Delsarte–Yudin bounds for 16 particles on the sphere S¹⁰ with the Riesz repulsion 1/r⁵

N = 16 classical particles lie on the unit sphere in ℝ¹¹, and r is the chord between two. The energy E sums 1/r⁵ over all 120 pairs, and E₀ is its minimum.

Bounds are rounded outwards (lower ones down, upper ones up). Gaps come from the printed bounds.

With t = x·y = 1 − r²/2, a pair has f(t) = 1/(2 − 2t)^(5/2). The zonal polynomials of S¹⁰ are P₁ = t, P₂ = (11t² − 1)/10, P₃ = (13t³ − 3t)/10, P₄ = (65t⁴ − 26t² + 1)/40, … By the addition theorem, each structure factor S_k = 1 + (1/8) Σ_pairs P_k(t) is a sum of squares. For h = Σ c_k P_k,
E = 128 c₀ − 8 h(1) + Σ_pairs (f − h) + 8 Σ_(k≥1) c_k S_k,
so E₀ ≥ 128 c₀ − 8 h(1) if h ≤ f and c₁, c₂, … ≥ 0.

Where should h touch f? The uniform moments are ⟨t^j⟩ = 0, 1/11, 0, … If S₁ to S_m vanished, a particle's 15 partners would have Σ t^j = 16⟨t^j⟩ − 1 = −1, 5/11, −1, … up to j = m. Rule m, the Gauss or Radau quadrature for these sums, puts w partners at each root t of a polynomial. As f's derivatives are nonnegative, its Hermite interpolant there is an h ≤ f. Each has c_k ≥ 0, and proves E₀ ≥ 8 Σ w f. The last column is the rule's own 1 + Σ w P_(m+1)(t), which no real configuration can make negative. All entries are calculated from the unrounded t and w.
m | polynomial | t (w) | f(t) | lower bound | S_(m+1)
1 | 15t + 1 | −1/15 (15) | 0.1504 | 18.05 | −0.43
2 | (t + 1)(77t + 3) | −1 (0.43), −0.039 (14.57) | 0.03125, 0.1607 | 18.832 | 0.74
At m = 3, 22t² + 55t + 3 has a root outside (−1, 1). Rule 2 has S₄ = 1.8, S₅ = 0.50, S₆ = 1.3, S₇ = 0.60, S₈ = 1.5, and nothing negative up to k = 14, so by duality those degrees add nothing.

For an explicit h of degree 2, round the nodes to −1, −0.05, −0.05 (doubled where h is tangent). Calculated unrounded and shown to 5 decimals, f's divided differences are
order 0: 0.03125, 0.15648, 0.15648
order 1: 0.13182, 0.37257
order 2: 0.25342
h = 0.03125 + 0.13182(t + 1) + 0.25342(t + 1)(t + 0.05)
= 0.17574 + 0.39791t + 0.25342t²
= 0.19878 + 0.39791 P₁ + 0.23038 P₂.
Here f − h = (t + 1)(t + 0.05)² f⁽³⁾(ξ)/6 ≥ 0, h(1) = 0.8271 and E₀ ≥ 18.82.

The best of 1000 numerical descents has, numerically, 2 kinds of site (8 + 8). Its pairs lie at t = −1 (×4), −1/7 (×28), 0 (×88), where f = 0.03125, 0.1266, 0.1768. Its verified energy gives 18.832 ≤ E₀ ≤ 19.227. Relative to the upper bound, the gap is 6.1% at degree 1 and 2.1% at 2.

Of the remaining gap of 0.395, Σ (f − h) supplies 37.8% (all shares are uncertified, and from unrounded values). Here the trial's pairs are assigned to the relaxed optimum's nearest shell in t:
r | partners, relaxed | partners, trial | share of gap
1.441 | 14.6 | 14.5 | 37.8%
2.000 | 0.43 | 0.5 | under 0.1%
The S_k supply 62.2%. Forbidding P_k at degree 2 adds the last column to the relative gap. A 0 means zero within the solvers' tolerance.
k | c_k | relaxed S_k | trial S_k | share of gap | loss
1 | 0.407 | 0 | 0 | 0% | 78%
2 | 0.238 | 0 | 0.13 | 62.2% | 4.1%

No slack term can exceed the gap, so a ground state has every r ≥ 1.04 (by interval bounds on the last f − h; the trial's least is 1.414) and S₁ ≤ 0.395/(8c₁) ≤ 0.13, or |Σx| ≤ 1.5.